24 free fermions in a dodecomino

· · A · ·
B C D · ·
E F G · ·
H I J K L

A to L are unit squares. Spinless fermions fill the lowest 24 levels λₙ of the continuum −∇² in their union, which has hard walls. Bound each level and the total energy. Which level is sin πx sin πy?

Bounds are rounded outwards (lower ones down, upper ones up). Gaps and percentages come from the printed bounds.

With area 12, the Li–Yau bound on the sum is 2π×24²/12 ≥ 301.5. Cutting the region into rectangles, and freeing each side that isn't entirely wall, lowers every level. A rectangle's levels are π² times the sum of (half-waves/length)² along x and y:

piece | size | hard on | levels/π²
ADG | 1×3 | right, top | (1/2)² + (1/6)² = 5/18; (1/2)² + (1/2)² = 1/2; (1/2)² + (5/6)² = 17/18; (1/2)² + (7/6)² = 29/18; (3/2)² + (1/6)² = 41/18; (1/2)² + (3/2)² = 5/2; (3/2)² + (1/2)² = 5/2; too high: (3/2)² + (5/6)² = 53/18
BCEFHI | 2×3 | left, bottom, top | (1/4)² + (1/3)² = 25/144; (1/4)² + (2/3)² = 73/144; (3/4)² + (1/3)² = 97/144; (3/4)² + (2/3)² = 145/144; (1/4)² + 1 = 17/16; (3/4)² + 1 = 25/16; (5/4)² + (1/3)² = 241/144; (1/4)² + (4/3)² = 265/144; (5/4)² + (2/3)² = 289/144; (3/4)² + (4/3)² = 337/144; (5/4)² + 1 = 41/16; too high: (1/4)² + (5/3)² = 409/144
J | 1×1 | bottom | 0 + (1/2)² = 1/4; 1 + (1/2)² = 5/4; 0 + (3/2)² = 9/4; too high: 1 + (3/2)² = 13/4
KL | 2×1 | right, bottom, top | (1/4)² + 1 = 17/16; (3/4)² + 1 = 25/16; (5/4)² + 1 = 41/16; too high: (1/4)² + 2² = 65/16

Hard partitions raise every level:

piece | size | levels/π²
A | 1×1 | 1 + 1 = 2; too high: 1 + 2² = 5
BCDEFGHIJ | 3×3 | (1/3)² + (1/3)² = 2/9; (1/3)² + (2/3)² = 5/9; (2/3)² + (1/3)² = 5/9; (2/3)² + (2/3)² = 8/9; (1/3)² + 1 = 10/9; 1 + (1/3)² = 10/9; (2/3)² + 1 = 13/9; 1 + (2/3)² = 13/9; (1/3)² + (4/3)² = 17/9; (4/3)² + (1/3)² = 17/9; 1 + 1 = 2; (2/3)² + (4/3)² = 20/9; (4/3)² + (2/3)² = 20/9; 1 + (4/3)² = 25/9; (4/3)² + 1 = 25/9; (1/3)² + (5/3)² = 26/9; (5/3)² + (1/3)² = 26/9; (2/3)² + (5/3)² = 29/9; (5/3)² + (2/3)² = 29/9; (4/3)² + (4/3)² = 32/9; too high: 1 + (5/3)² = 34/9
KL | 2×1 | (1/2)² + 1 = 5/4; 1 + 1 = 2; (3/2)² + 1 = 13/4; too high: (1/2)² + 2² = 17/4

Crouzeix–Raviart levels μₙ on triangles of diameter at most h give 1/λₙ ≤ 1/μₙ + (0.1893h)² (Liu). This proves λ₂₇ ≥ 37.1, which lets the Lehmann–Goerisch method turn 26 piecewise polynomial Ritz functions into lower bounds. Level by level, there are four lower bounds and two upper ones:

n | ≥ cut | ≥ enclosing 5×4 box | ≥ Liu | ≥ Lehmann | ≤ Ritz | ≤ partitioned
1 | 1.71 | 1.01 | 2.14 | 2.14966 | 2.14967 | 2.20
2 | 2.46 | 2.19 | 5.27 | 5.29680 | 5.29681 | 5.49
3 | 2.74 | 2.86 | 5.29 | 5.31117 | 5.31119 | 5.49
4 | 4.93 | 4.04 | 8.07 | 8.11753 | 8.11755 | 8.78
5 | 5.00 | 4.16 | 9.75 | 9.82775 | 9.82778 | 10.97
6 | 6.64 | 5.94 | 10.77 | 10.82951 | 10.82953 | 10.97
7 | 9.32 | 6.02 | 11.46 | 11.51762 | 11.51763 | 12.34
8 | 9.93 | 6.93 | 12.47 | 12.54848 | 12.54850 | 14.26
9 | 10.48 | 7.13 | 13.35 | 13.42708 | 13.42710 | 14.26
10 | 10.48 | 8.78 | 15.44 | 15.53198 | 15.53200 | 18.65
11 | 12.33 | 9.10 | 16.20 | 16.31290 | 16.31292 | 18.65
12 | 15.42 | 10.26 | 18.50 | 18.66520 | 18.66522 | 19.74
13 | 15.42 | 10.48 | 18.57 | 18.73435 | 18.73437 | 19.74
14 | 15.90 | 11.44 | 19.60 | 19.73920 | 19.73921 | 19.74
15 | 16.51 | 11.86 | 21.06 | 21.23980 | 21.23984 | 21.94
16 | 18.16 | 12.33 | 21.40 | 21.60690 | 21.60701 | 21.94
17 | 19.80 | 13.42 | 24.61 | 24.84175 | 24.84194 | 27.42
18 | 22.20 | 14.82 | 25.78 | 26.03231 | 26.03260 | 27.42
19 | 22.48 | 15.42 | 27.49 | 27.87296 | 27.87331 | 28.52
20 | 23.09 | 15.81 | 27.57 | 27.90432 | 27.90469 | 28.52
21 | 24.67 | 16.18 | 28.60 | 28.95599 | 28.95641 | 31.81
22 | 24.67 | 16.67 | 29.74 | 30.13271 | 30.13337 | 31.81
23 | 25.29 | 17.00 | 31.19 | 31.61740 | 31.61866 | 32.08
24 | 25.29 | 18.97 | 32.92 | 33.35925 | 33.36225 | 35.10

Below, bracketing sums the cut and partitioned columns, and the finer Liu row and the last row sum theirs. The other rows are separate runs. Rows with a polynomial degree use Lehmann–Goerisch and Ritz, on meshes that are plain or graded towards the re-entrant corners. Liu's totals are compared with the last upper bound.

method | size | total ≥ | total ≤ | gap/upper | time
bracketing | 4 and 3 pieces | 344 | 468 | 26% | –
Liu, h = 0.35 | 540 edges | 384.1 | – | 13% | 0.1 s
Liu, h = 0.088 | 9072 edges | 437.2 | – | 0.99% | 2.6 s
degree 2 | 157 functions | no bound, as Ritz value 26 is 39.43 | 463.0 | – | 20 ms
degree 3 | 379 functions | 431 | 443 | 2.7% | 70 ms
degree 3, graded | 583 functions | 434.3 | 442.6 | 1.9% | 0.1 s
degree 5, graded | 2271 functions | 441.5726 | 441.5796 | 0.0016% | 0.3 s

The function sin πx sin πy vanishes on every grid line, so 2π² = 19.739… is an exact level. Only the enclosure of λ₁₄ contains it, so it is that level, and simple. It has 12 nodal domains, where Courant's theorem allows 14.